Is there a complete gap above band 4 of a square lattice with plane group p4gm?

An atom in the infinite continuum has H = −∇² + V with

V = 8 cos 2x cos 2y − 4 (sin 3x sin 2y − sin 2x sin 3y).

Lengths are in units of a/2π and energies of (2πħ/a)²/2m, for a square of side a. Reciprocal vectors G = (h, j) have integer entries, and |G|² = h² + j². Bound Δ = min E₅(k) − max E₄(k), over the whole Brillouin zone of the primitive cell.

Bounds are rounded outwards (lower ones down, upper ones up), and squared distances are rounded up. Percentages and bounds on Δ come from the printed numbers, unless marked “before rounding” or “by slope”.

Term by term V ≥ −(8×1 + 4×2) = −16, and subdividing the cell proves V ≥ v = −9.29. Treated as separate oscillators (uncertified), the wells give no gap above band 4, to the digits shown.

well at (in units of π) | per primitive cell | V | curvatures κ | quanta √(2κ) | lowest level
(0.09, 0.46) | 8 | −9.28 | 31.4, 56.5 | 7.92, 10.6 | −0.02
(0.79, 0.21) | 4 | −6.63 | 9.04, 79.1 | 4.25, 12.6 | 1.80

Symmetry and time reversal leave 1/8 of the zone, a triangle with corners Γ = (0, 0), X = (1/2, 0) and M = (1/2, 1/2), where |k|² ≤ 1/2. Plane waves up to a cutoff give upper bounds. On the rest H(k) ≥ d(G) = (|G| − |k|max)² − 9.29. If every d exceeds −1.3, subtracting Σ V|G⟩⟨G|V/(d + 1.3) over them (Schur) gives a lower matrix, whose levels below −1.3 are lower bounds at every k. Where a coarse search puts the edges, the two matrices give:

G² up to | waves | least d | E₄ at (1/10, 1/10) | E₅ at Γ
2 | 9 | (√4 − 0.707)² − 9.29 ≈ −7.6 | ≤ 0.8201, no lower bound | ≤ 1.0001, no lower bound
5 | 21 | (√8 − 0.707)² − 9.29 ≈ −4.8 | ≤ −0.4400, no lower bound | ≤ −0.3722, no lower bound
13 | 45 | (√16 − 0.707)² − 9.29 ≈ 1.6 | [−2.9395, −1.3053] | [−2.6322, −1.3276]
29 | 97 | (√32 − 0.707)² − 9.29 ≈ 15.2 | [−1.7406, −1.6837] | [−1.6744, −1.6110]
53 | 177 | (√58 − 0.707)² − 9.29 ≈ 38.4 | [−1.7146, −1.7121] | [−1.64651, −1.64553]
90 | 293 | (√97 − 0.707)² − 9.29 ≈ 74.3 | [−1.713832, −1.713818] | [−1.6462179, −1.6462079]

With 293 waves, the symmetry points and corners show that Δ ≤ −1.6462 + 1.7354 = 0.0892:

k | levels for V = 0 | lower bands, roughly | E₄ | E₅
Γ | 0, 1 (×4) | −2.292, −1.792, −1.762 | [−1.7624, −1.7623] | [−1.6463, −1.6462]
X | 1/4 (×2), 5/4 (×4) | −2.142, −2.142, −1.735 | [−1.7354, −1.7353] | [−1.6209, −1.6208]
M | 1/2 (×4), 5/2 (×8) | −2.040, −2.040, −1.983 | [−1.9831, −1.9830] | [−1.3756, −1.3755]

In between, use that H(k) − |k|² is affine in k. Cut the domain into six cells and freeze the four lowest states of each centre. Their top Ritz value is at least E₄ and convex in k, so the corners prove E₄ ≤ −1.6697:

corners | top Ritz value there
Γ, (1/4, 0), (1/8, 1/8) | −1.7184, −1.7044, −1.6844
(1/8, 1/8), (1/4, 0), (1/4, 1/4) | −1.6976, −1.6856, −1.7275
(1/4, 0), X, (1/4, 1/4) | −1.6832, −1.6697, −1.7220
(1/4, 1/4), (3/8, 1/8), (1/2, 1/4) | −1.7572, −1.7458, −1.8436
(1/4, 1/4), (1/2, 1/4), M | −1.7261, −1.8502, −1.9535
(3/8, 1/8), X, (1/2, 1/4) | −1.7482, −1.6871, −1.8375

For E₅, cut the domain afresh, and in each cell add to the lower matrix a large multiple of the projector on the centre's four lowest states. That has rank four, so the least eigenvalue μ is still at most E₅. For any point c, μ − |k − c|² is concave in k, so its least value at the corners bounds the whole cell. With rounded entries this gives E₅ ≥ −1.6677, as the worst cell keeps the better bound that the same test gave on a larger cell, from which it was cut:

corners | μ there | c | squared distance to c | least difference | bound kept from a larger cell
Γ, (1/8, 0), (1/8, 1/8) | −1.6671, −1.6367, −1.6192 | Γ | 0, 0.0157, 0.0313 | −1.6671 | –
(1/8, 0), (1/4, 0), (1/8, 1/8) | −1.6352, −1.6323, −1.6190 | (0.18, 0) | 0.0031, 0.0049, 0.0187 | −1.6383 | –
(1/8, 1/8), (1/4, 0), (1/4, 1/4) | −1.6117, −1.6609, −1.5530 | (1/4, 0) | 0.0313, 0, 0.0625 | −1.6609 | –
(1/4, 0), (3/8, 1/8), (1/4, 1/4) | −1.6681, −1.5806, −1.5539 | (1/4, 0) | 0, 0.0313, 0.0625 | −1.6681 | −1.6677 on (1/4, 0), X, (1/4, 1/4)
(1/4, 0), X, (3/8, 1/8) | −1.6404, −1.6355, −1.5955 | (0.37, 0) | 0.0144, 0.0169, 0.0157 | −1.6548 | –
(1/4, 1/4), X, M | −1.5506, −1.6655, −1.3851 | (0.49, 0.01) | 0.1152, 0.0002, 0.2402 | −1.6658 | –

Conversely, E₄ ≥ −1.710436 at (1/8, 1/8) and E₅ ≤ −1.6462079 at Γ, so Δ ≤ 0.0642281. The slack is the distance to that, as a share of its size. Now bisect the worst cell repeatedly, each half keeping its parent's bound if that is better. Here the corner values and distances aren't rounded. For comparison, the last column uses only that √(E + 9.29) has slope at most 1 in k, with at least as many cells.

cells | max E₄ ≤ | min E₅ ≥ | Δ ≥ | slack | time | Δ ≥, by slope
1 + 1 | −1.4470 | −1.7560 | −0.3090 | 581% | 61 ms | −3.9174
6 + 6 | −1.6697 | −1.6677 | 0.0020 | 97% | 0.4 s | −1.8222
24 + 24 | −1.7047 | −1.6463 | 0.0584 | 9.1% | 1.7 s | −0.8447
100 + 100 | −1.710419 | −1.646218 | 0.064201 | 0.042% | 7.4 s | −0.2881

So 0.064201 ≤ Δ ≤ 0.0642281, and the gap is complete. Before rounding, the cutoff's uncertainty in the two levels behind the upper bound makes up 90% of this interval. Discarding the cells whose bounds rule them out puts the maximum within 0.012 of (1/8, 1/8) and the minimum within 0.004 of Γ, up to symmetry, so the gap is indirect. The symmetry points and corners alone overestimate Δ by at least −1.6463 + 1.7353 − 0.06423 = 0.02477.

The same proof at other depths gives:

V scaled by | max E₄ | min E₅ | Δ
0.25 | [1.1097, 1.1098] | [0.8102, 0.8103] | [−0.2996, −0.2994]
0.5 | [0.3893, 0.3894] | [0.2582, 0.2583] | [−0.1312, −0.1310]
0.75 | [−0.5835, −0.5834] | [−0.5876, −0.5875] | [−0.0042, −0.0040]
1 | [−1.710436, −1.710419] | [−1.646218, −1.6462079] | [0.064201, 0.0642281]

The gap opens between 0.75 and 1 times this depth.